Two-sided Dirac bounds for a quark with scalar confinement

In the continuum in three dimensions (ħ = c = 1, unit mass), the radial Dirac equations are G′ + κG/r = (1 + S + E − V)F and F′ − κF/r = (1 + S − E + V)G, with V = 0 and S = 0.05r^(3/2). Bound the lowest level above −1 for κ = −1, κ = −2 and κ = 1. Errors are relative to E.

Bounds are rounded outwards (lower ones down, upper ones up). Errors come from the printed numbers.

Eliminating F shows that Q = ∫[(G′ + κG/r)²/(1 + S + E − V) + (1 + S − E + V)G²] dr vanishes on an eigenfunction. Its denominator is positive for E > −1, as V ≤ S. Completing the square with any guess y(r) for −F/G gives Q ≥ ∫(1 + y²)(L − E)G² dr, where L = V + ((1 + S)(1 − y²) + y′ − 2κy/r)/(1 + y²). So E ≥ inf L. Since Q falls as E rises, any G with Q < 0 at a trial energy puts a level below it (Talman's minimax). Averages are taken in G². From a simple start, and with coefficients from convex optimization, each step adds the term that does best and can be rounded and proved in interval arithmetic, with near ties going to the shorter formula. A few of the others, picked by rank, are compared with it, using unrounded and uncertified optima. The tables give L at a few radii, the lower bound's error, and the time to round and prove it. Errors are measured from the middle of a validated node count's interval.

Take κ = −1.
1. With y = 0.2, L = V + (0.96(1 + S) + 0.4/r)/1.04 ≥ 1.245, tightest at r ≈ 2.0.
2. Adding r/(100 + r²) removes 98% of the error. That gain would be 97% as large with r/√(25 + r²) and 39% with r/(1 + r). With y = 0.015 + 9.18r/(100 + r²), y′ + 2y/r = 0.03/r + 9.18(300 + r²)/(100 + r²)² and L ≥ 1.3229, tightest at r ≈ 1.3 and 3.5.
3. Adding 1/(10 + r) removes 67% of the error. That gain would be 72% as large with r/(4 + r²) and 28% with r/(0.01 + r²). With y = 0.75 + 3.38r/(100 + r²) − 7.495/(10 + r), y′ + 2y/r = 1.5/r + 3.38(300 + r²)/(100 + r²)² − 7.495(20 + r)/(r(10 + r)²) and L ≥ 1.32417, tightest at r ≈ 0.89 and 2.9.
4. Adding e^(−0.1r) removes 82% of the error. That gain would be 88% as large with r/√(100 + r²) and 20% with r/(1 + r). With y = 1 + 1.02r/(100 + r²) − 6.93/(10 + r) − 0.30698e^(−0.1r), y′ + 2y/r = 2/r + 1.02(300 + r²)/(100 + r²)² − 6.93(20 + r)/(r(10 + r)²) + 0.030698(r − 20)e^(−0.1r)/r and L ≥ 1.32468, tightest at r ≈ 1.3 and 3.3.
A node count gives 1.3247946 < E < 1.3247947.
step | L(0.5) | L(1.3) | L(2.3) | L(3.4) | L(5) | error | time
1 | 1.709 | 1.287 | 1.251 | 1.326 | 1.516 | 6.0% | 10 ms
2 | 1.3432 | 1.3230 | 1.3242 | 1.3230 | 1.3334 | 0.14% | 80 ms
3 | 1.32481 | 1.32435 | 1.32438 | 1.32446 | 1.33292 | 0.047% | 0.2 s
4 | 1.32557 | 1.32469 | 1.32476 | 1.32469 | 1.32572 | 0.0087% | 0.2 s
G = r e^(−0.62r) has ⟨V + S⟩ ≈ 0.21060 and ⟨0.62²/(2.361 + S − V)⟩ ≈ 0.15017, whose sum is below 0.361, so E ≤ 1.361 (2.7%). G = r e^(−0.116r²) has ⟨V + S⟩ ≈ 0.19122302 and ⟨(0.232r)²/(2.32483 + S − V)⟩ ≈ 0.13360179, whose sum is below 0.32483, so E ≤ 1.32483 (0.0027%). The Schrödinger equation gives about 1.3632, rest mass included, which these bounds exclude even without the node count.

Take κ = −2.
1. With y = 0.26, L = V + (0.9324(1 + S) + 1.04/r)/1.0676 ≥ 1.424, tightest at r ≈ 2.9.
2. Adding r/√(100 + r²) removes 96% of the error. That gain would be about as large with r/(100 + r²). With y = 0.033 + 0.758r/√(100 + r²), y′ + 4y/r = 0.132/r + 3.032(125 + r²)/(100 + r²)^(3/2) and L ≥ 1.4875, tightest at r ≈ 2.6.
3. Adding 1/(10 + r) removes 95% of the error. That gain would be 97% as large with r/(5 + r). With y = 0.67 + 0.329r/√(100 + r²) − 6.6983/(10 + r), y′ + 4y/r = 2.68/r + 1.316(125 + r²)/(100 + r²)^(3/2) − 6.6983(40 + 3r)/(r(10 + r)²) and L ≥ 1.48979, tightest at r ≈ 2.0 and 4.0.
A node count gives 1.4898999 < E < 1.4899000.
step | L(1) | L(2.1) | L(3.1) | L(4.3) | L(6) | error | time
1 | 1.891 | 1.470 | 1.426 | 1.489 | 1.678 | 4.4% | 20 ms
2 | 1.5281 | 1.4887 | 1.4881 | 1.4895 | 1.4880 | 0.16% | 60 ms
3 | 1.49062 | 1.48981 | 1.48986 | 1.48981 | 1.49137 | 0.0074% | 0.2 s
G = r² e^(−0.78r) has ⟨V + S⟩ ≈ 0.30782 and ⟨0.78²/(2.524 + S − V)⟩ ≈ 0.21591, whose sum is below 0.524, so E ≤ 1.524 (2.3%). G = r² e^(−0.114r²) has ⟨V + S⟩ ≈ 0.29060045 and ⟨(0.228r)²/(2.48992 + S − V)⟩ ≈ 0.19930930, whose sum is below 0.48992, so E ≤ 1.48992 (0.0013%).

Take κ = 1.
1. With y = −16/(13r) + 0.3, y′ − 2y/r = 48/(13r²) − 0.6/r and L ≥ 1.437, tightest at r ≈ 0 and 3.0.
2. Adding e^(−0.2r) removes 97% of the error. That gain would be 99.6% as large with r/(100 + r²). With y = −1.14/r + 0.654 − 0.7138e^(−0.2r), y′ − 2y/r = 3.42/r² − 1.308/r + 0.14276(10 + r)e^(−0.2r)/r and L ≥ 1.5042, tightest at r ≈ 1.6 and 3.7.
3. Adding e^(−0.1r) removes 95% of the error. That gain would be 96% as large with r/√(25 + r²). With y = −1.1971/r + 0.877 − 0.246e^(−0.2r) − 0.62173e^(−0.1r), y′ − 2y/r = 3.5913/r² − 1.754/r + 0.0492(10 + r)e^(−0.2r)/r + 0.062173(20 + r)e^(−0.1r)/r and L ≥ 1.505991, tightest at r ≈ 2.1 and 4.0.
A node count gives 1.5060854 < E < 1.5060855.
step | L(0.8) | L(1.9) | L(3) | L(4.2) | L(6) | error | time
1 | 1.763 | 1.518 | 1.437 | 1.497 | 1.706 | 4.6% | 0.1 s
2 | 1.5217 | 1.5046 | 1.5050 | 1.5049 | 1.5244 | 0.13% | 0.1 s
3 | 1.50739 | 1.506002 | 1.506029 | 1.505998 | 1.506825 | 0.0063% | 0.2 s
G = r² e^(−0.77r) has ⟨V + S⟩ ≈ 0.31383 and ⟨(3/r − 0.77)²/(2.54 + S − V)⟩ ≈ 0.22616, whose sum is below 0.54, so E ≤ 1.54 (2.3%). G = r² e^(−0.112r²) has ⟨V + S⟩ ≈ 0.294483798 and ⟨(3/r − 0.224r)²/(2.50609 + S − V)⟩ ≈ 0.211604709, whose sum is below 0.50609, so E ≤ 1.50609 (0.00030%).

Without the node counts, the best bounds above put E(−2) − E(−1) between 0.16496 and 0.16524, and E(1) − E(−2) between 0.01607 and 0.01630, which fixes the sign of this spin–orbit splitting.